Certified bond orders and spin correlations of a C₁₂H₁₀ hydrocarbon with one square and one hexagon in the Hubbard model

The molecule is C₁₂H₁₀, with the SMILES C=CC1=C(C=C)c2ccccc21. Its 12 carbons, numbered in that order, have one π orbital each, and the 13 bonds are 1–2–3–4–5–6, 7–8–9–10–11–12, 3–12, 4–7 and 7–12. The Hamiltonian is H = −t Σ hᵢⱼ + U Σ nᵢ↑nᵢ↓, where hᵢⱼ = Σσ (c†ᵢσ cⱼσ + h.c.) hops along a bond. Here t = 1 and U = 4, so energies are in units of t.

Consider the lowest state of this finite lattice model with 12 π electrons and total spin S = Sᶻ = 0, or the equal mixture if there are several. We bound its expectation values of 11 local operators X, such as h₁₂, n₁↑n₁↓ and S₁·S₂. A bond's order is ⟨hᵢⱼ⟩/2.

Bounds are rounded outwards (lower ones down, upper ones up, after a tiny safety margin that can shift even round values). Ratios and percentages come from the printed numbers.

The Hückel levels are ±2.508, ±1.680, ±1.362, ±1 (twice) and ±0.174, so 12 free electrons close a shell below a gap of 0.348. Atom by atom, the frontier orbitals are (0.42, 0.07, −0.40, −0.40, 0.07, 0.42, 0.26, 0.19, −0.23, −0.23, 0.19, 0.26) at −0.174 and (0.42, −0.07, −0.40, 0.40, 0.07, −0.42, 0.26, −0.19, −0.23, 0.23, 0.19, −0.26) at 0.174. A Lanczos vector of spin 0 over 853,776 determinants shows that the lowest singlet has ⟨H⟩ ≤ −7.2157, against −5.9137 for the best determinant found, a correlation energy of 1.3020. So that singlet's ⟨X⟩ lies between the least and greatest values over all moments that obey its ceiling on ⟨H⟩, make ⟨A†B⟩ a positive semidefinite matrix, and have ⟨A†Z⟩ = 0 for Z = Σnᵢ − 12 and the total Sᶻ and S⁺. They are also invariant under spin rotations, particle–hole conjugation and the symmetry (1↔6, 2↔5, 3↔4, 7↔12, 8↔11, 9↔10). A and B run over 1, cᵢσ, nᵢ, nᵢ↑nᵢ↓, cᵢ↑cᵢ↓ and the spins Sᵢ and the families below, together with adjoints, spin-rotated images and i ↔ j.

level | added | moments | ⟨H⟩ ≥ | room under the ceiling | room/correlation energy | seconds for all X
1 | nᵢ↓cᵢ↑ on the 12 atoms | 222 | −8.3775 | 1.1618 | 89% | 1.7
2 | Sᶻᵢcⱼ↑ + S⁻ᵢcⱼ↓ on the 13 bonds | 426 | −7.7227 | 0.5070 | 39% | 3.5
3 | Sᶻᵢcₖ↑ + S⁻ᵢcₖ↓ on the 16 pairs i, k two bonds apart; nᵢcⱼ↑ on the 13 bonds; c†ᵢσ cⱼσ′ and cᵢσ cⱼσ′ on the 13 bonds | 1585 | −7.5128 | 0.2971 | 23% | 57
4 | stationarity conditions, ⟨[H, A†B]⟩ = 0, true of any eigenstate, for A and B of the form cᵢ↑ or nᵢ↓cᵢ↑ | 1623 | −7.5061 | 0.2904 | 22% | 70

Each end of each interval on ⟨X⟩ has its own verified certificate.

X | free electrons | level 1 | level 2 | level 3 | level 4 | symmetry-averaged trial state
h₁₂ | 1.683 | [0.10, 1.91] | [0.44, 1.76] | [0.610, 1.666] | [0.736, 1.415] | 1.257
h₂₃ | 1.013 | [−0.08, 1.73] | [0.18, 1.51] | [0.296, 1.379] | [0.390, 1.230] | 0.770
h₃₄ | 1.364 | [−0.67, 1.84] | [−0.19, 1.66] | [0.079, 1.550] | [0.179, 1.416] | 0.917
h₃,₁₂ | 0.490 | [−0.19, 1.62] | [0.04, 1.37] | [0.163, 1.216] | [0.206, 1.155] | 0.589
h₇₈ | 1.403 | [−0.04, 1.76] | [0.32, 1.60] | [0.491, 1.503] | [0.596, 1.376] | 1.050
h₁₂ − h₃,₁₂ | 1.193 | [−0.92, 1.70] | [−0.46, 1.42] | [−0.241, 1.273] | [−0.076, 1.110] | 0.668
n₁↑n₁↓ | 0.250 | [0.00, 0.24] | [0.009, 0.162] | [0.019, 0.141] | [0.039, 0.104] | 0.071
n₇↑n₇↓ | 0.250 | [0.01, 0.30] | [0.038, 0.216] | [0.054, 0.192] | [0.082, 0.177] | 0.117
S₁·S₂ | −0.266 | [−0.74, 0.74] | [−0.69, −0.05] | [−0.654, −0.176] | [−0.610, −0.199] | −0.514
S₁·S₃ | 0.000 | [−0.73, 0.73] | [−0.49, 0.70] | [−0.178, 0.206] | [−0.171, 0.192] | 0.125
S₃·S₁₂ | −0.023 | [−0.72, 0.72] | [−0.57, 0.16] | [−0.486, 0.099] | [−0.471, 0.097] | −0.164

Level 1 proves that the interaction lowers ⟨n₁↑n₁↓⟩. Level 2 proves that the interaction lowers ⟨n₇↑n₇↓⟩. No level proves that bond 1–2 has a higher order than 3–12, that the interaction lowers ⟨S₁·S₂⟩ or that the spins on atoms 1 and 3 are ferromagnetically correlated, as in the trial state. Subtracting level 4's intervals of h₁₂ and h₃,₁₂ would give [−0.419, 1.209], 1.37 times as wide as bounding the difference itself. Stationarity narrows the intervals by 3% for S₃·S₁₂ up to 47% for n₁↑n₁↓.

A worse trial state raises the ceiling. At level 3 the interval for h₃,₁₂ then grows like this:

ceiling raised by | room | interval | width/√room
0 | 0.2971 | [0.163, 1.216] | 1.9
0.3 | 0.5971 | [−0.014, 1.432] | 1.9
0.9 | 1.1971 | [−0.251, 1.696] | 1.8
4 | 4.2971 | [−1.040, 2.001] | 1.5

From the first row to the third, the width goes as the room to the power 0.44, near the ½ expected if the least energy at fixed ⟨X⟩ is quadratic in ⟨X⟩.